Free energy of a spin-1/2 Heisenberg cluster of seven sites

Quantum spins a, b, c, d, e, f, g of size 1/2 have H = ΣJ S·S′ = a·b + a·c + a·d + a·e + b·c + b·d + b·f + c·d + c·f + f·g. With ħ and Boltzmann's constant 1, bound F = −T ln Z at T = 1.

Bounds are rounded outwards (lower ones down, upper ones up), and the gaps between them come from the printed numbers.

There are 2⁷ = 128 states. With X = S(S + 1) = 3/4, the means mₙ of Hⁿ over them are m₁ = 0, m₂ = ΣJ²XX′/3 = (10×(3/4)²)/3 = 15/8 and, with five triangles, abc, abd, acd, bcd and bcf, m₃ = (2/3)ΣΠ(JX) − ΣJ³XX′/6 = (2/3)(5×27/64) − (45/8)/6 = 15/32. Exact integer traces give the next ones as 129/16, 165/64, 10911/256, 4935/512.

Adding angular momenta, a·(b + c + d + e) ≥ −3/2, (b·c + b·d + c·d) ≥ −3/4 and f·(b + c + g) ≥ −5/4, so H ≥ −7/2. Parallel spins give the ceiling 5/2.

Z/128 is the mean over the spectrum of φ(x) = exp(−x), whose derivatives alternate in sign. A Gauss, Radau or Lobatto rule replaces the spectrum by a few weighted nodes with the same first K moments. It fixes none, one or both of those two ends as nodes, and the others are the roots of an orthogonal polynomial. By Hermite's remainder it overestimates Z if it has a node at −7/2, and otherwise underestimates it.
K = 2: Radau gives (15/113) φ(−7/2) + (98/113) φ(15/28) ≈ 4.3959 + 0.5076, so F ≥ −6.442.
   Radau gives (10/13) φ(−3/4) + (3/13) φ(5/2) ≈ 1.6285 + 0.0189, so F ≤ −5.351.
K = 3: Lobatto gives (15/278) φ(−7/2) + 0.7660 φ(−15/44) + (9/50) φ(5/2) ≈ 1.787 + 1.077 + 0.015, so F ≥ −5.910.
   Gauss, from the roots of 8x² − 2x − 15, gives (6/11) φ(−5/4) + (5/11) φ(3/2) ≈ 1.904 + 0.101, so F ≤ −5.547.
K = 4: Radau, from the roots of 800x² − 788x − 1185, gives (105/3791) φ(−7/2) + 0.6316 φ(−0.8204) + 0.3407 φ(1.805) ≈ 0.917 + 1.435 + 0.056, so F ≥ −5.731.
   Radau, from the roots of 160x² + 212x − 111, gives 0.320049 φ(−1.72676) + 0.5468 φ(0.4018) + (63/473) φ(5/2) ≈ 1.799 + 0.366 + 0.011, so F ≤ −5.629.
K = 5: Lobatto, from the roots of 2460x² + 1340x − 2361, gives 0.01417 φ(−7/2) + 0.4380 φ(−1.289) + 0.4302 φ(0.7445) + 0.1176 φ(5/2) ≈ 0.469 + 1.590 + 0.204 + 0.010, so F ≥ −5.674.
   Gauss, from the roots of 1120x³ + 80x² − 4836x − 675, gives 0.200078 φ(−2.04169) + 0.5686 φ(−0.1399) + 0.2313 φ(2.110) ≈ 1.5413 + 0.6540 + 0.0280, so F ≤ −5.651.
K = 6: Radau, from the roots of 123156x³ − 78926x² − 445363x + 55716, gives 0.007456 φ(−7/2) + 0.285758 φ(−1.67675) + 0.5049 φ(0.1229) + 0.2019 φ(2.195) ≈ 0.2469 + 1.5283 + 0.4465 + 0.0225, so F ≥ −5.661.
   Radau, from the roots of 62820x³ + 92210x² − 155015x − 98718, gives 0.13504 φ(−2.2534) + 0.51373 φ(−0.5301) + 0.25453 φ(1.316) + 0.096697 φ(5/2) ≈ 1.286 + 0.873 + 0.068 + 0.008, so F ≤ −5.656.

Twenty traces took 0.01 s. Gaps are relative to −T ln 128 − F, which is 0.805 at the last row's midpoint.
K | F ≥ | F ≤ | gap
6 | −5.6604 | −5.6561 | 0.53%
7 | −5.65798 | −5.65725 | 0.091%
8 | −5.65761 | −5.65748 | 0.016%
9 | −5.657529 | −5.657513 | 0.0020%
10 | −5.6575201 | −5.6575181 | 0.00025%
11 | −5.65751873 | −5.65751853 | 2.5×10⁻⁵%
For the lower bound at K = 6, the bond-by-bond floor −15/2 gives −5.6797, and the floor −2.87 from a certified diagonalization gives −5.6588.

The susceptibility has χT = tr M²e^(−H/T)/Z, with M = ΣSᶻ. The same rules bound that trace, on the spectrum weighted by M², and it is divided by the opposite bound on Z. The mean of M² over all states is ΣX/3 = 7/4, that of M²H is (2/9)ΣJXX′ = 5/4, and higher powers of H give 133/32, 889/128, 163/8, 5065/128. With K = 12:
T | F ≥ | F ≤ | χT ≥ | χT ≤
4 | −19.637 | −19.636 | 1.466 | 1.467
2 | −10.144 | −10.143 | 1.239 | 1.240
1 | −5.658 | −5.657 | 0.921 | 0.922
1/2 | −3.764 | −3.763 | 0.581 | 0.582
1/4 | −3.132 | −3.126 | 0.32 | 0.35